Closed-form bounds for 1,2,4,5-tetramethylenebenzene in the Hubbard model

The molecule is C₁₀H₁₀, with the SMILES [CH2]C1=CC(=C)C(=C)C=C1[CH2]. Its 10 carbons, numbered in that order, have one π orbital each, and the 10 bonds are 1–2–3–4–5, 6–7, 8–9–10, 2–9, 4–6 and 6–8. The Hamiltonian is H = −t Σ hᵢⱼ + U Σ nᵢ↑nᵢ↓, where hᵢⱼ = Σσ (c†ᵢσ cⱼσ + h.c.) hops along a bond. Here t = 1 and U = 2.4, so energies are in units of t.

We bracket E₀, the lowest energy of this finite lattice model with 10 π electrons, from the bond graph and its spectrum. Working figures are rounded, while bounds come from interval arithmetic.

Bounds are rounded outwards (lower ones down, upper ones up), and working figures to the nearest. Gaps and percentages come from the printed bounds, and a percentage after “at least” is rounded down.

The graph is bipartite, with the five atoms 1, 3, 5, 6 and 9 on one sublattice and five on the other, so by Lieb's theorem the ground state has spin 0. Its adjacency matrix A has two zero eigenvalues, and the others are ±x, where y = x² solves y⁴ − 10y³ + 31y² − 34y + 9 = 0. So x = 2.3028, 1.6180, 1.3028 and 0.6180. Dropping the repulsion gives E₀ ≥ −2Σx ≥ −11.684.

Langer and Mattis's bound splits H − 6 by spin, into two copies of Tσ + 0.6Σsᵢ(nᵢσ − ½), where Tσ is one spin's hopping and sᵢ = 2nᵢ,−σ − 1 = ±1 is conserved. With s the diagonal matrix of those signs, each is at least −½tr√(A² + 0.36 − 0.6(As + sA)). Changing sign on one sublattice reverses only the last term, so by concavity it can be dropped:
E₀ ≥ 6 − tr√(A² + 0.36) ≈ 6 − 2(2.3797 + 1.7257 + 1.4343 + 0.8614) − 2×0.6 = −8.0022, and the certified bound is E₀ ≥ −8.003.

Counting closed walks avoids the eigenvalues. From tr A² = 20, Jensen's inequality gives E₀ ≥ 6 − 10√(2 + 0.36) ≥ −9.363. The graph has 10 bonds, 14 two-bond paths, 16 three-bond paths, four three-armed stars and one 6-cycle, so tr A⁴ = 2×10 + 4×14 = 76 and tr A⁶ = 2×10 + 12×14 + 6×16 + 12×4 + 12×1 = 344. The Gauss rule with these moments of y = x² has nodes at the roots of 15y² − 80y + 46, 0.6556 and 4.6777, with weights 6.6575 and 3.3425. It can only overestimate √(y + 0.36), whose fourth derivative is negative, so E₀ ≥ −8.212, which recovers 85% of the 1.360 that Jensen lost.

For upper bounds, let the two spins fill the negative levels of −A with opposite staggered potentials ±Δ. At Δ = 0.7, with ω = √(x² + Δ²), each eigenvalue ±x contributes −x²/ω to the hopping energy and Δ/ω to the total staggered moment.

x | eigenvalues | ω | x²/ω | Δ/ω
2.3028 | 2 | 2.4068 | 2.2033 | 0.2908
1.6180 | 2 | 1.7629 | 1.4850 | 0.3971
1.3028 | 2 | 1.4789 | 1.1477 | 0.4733
0.6180 | 2 | 0.9338 | 0.4090 | 0.7496
0.0000 | 2 | 0.7000 | 0.0000 | 1.0000

The hopping energy is −10.4900, and the moment per atom is m = 0.58216. Each atom's double occupancy is (1 − mᵢ²)/4, and uneven moments only lower the total, so this spin-density wave's repulsion is at most 6(1 − m²) ≈ 3.9665, and E₀ ≤ −6.523. A self-consistent unrestricted determinant reaches −6.654, with |n↑ − n↓| = 0.74 (1, 5, 7, 10), 0.55 (3, 8) and 0.37 (2, 4, 6, 9) on the atoms in brackets.

A product of singlets puts the six-electron ground state on the hexagon {2, 3, 4, 6, 8, 9} (at most −4.9928), and leaves one electron on each of atoms 1, 5, 7 and 10. The other four bonds average to zero, so E₀ ≤ −4.992.

With the unrestricted determinant, −8.003 ≤ E₀ ≤ −6.654, a gap of 20% of that state's binding energy from separate atoms. A Lanczos vector over 63,504 determinants reaches −7.287, so at least 46% of that gap is on the upper side. Redoing the closed-form constructions at other U gives:

U | E₀ ≥ | ≤ spin-density wave | ≤ product of singlets | gap to the best of these
0.5 | −10.737 | −10.493 | −7.275 | 2.3%
1 | −9.894 | −9.329 | −6.601 | 6.1%
2 | −8.481 | −7.230 | −5.409 | 17%
4 | −6.462 | −4.516 | −3.668 | 43%
8 | −4.206 | −2.432 | −2.048 | 73%
16 | −2.370 | −1.241 | −1.060 | 91%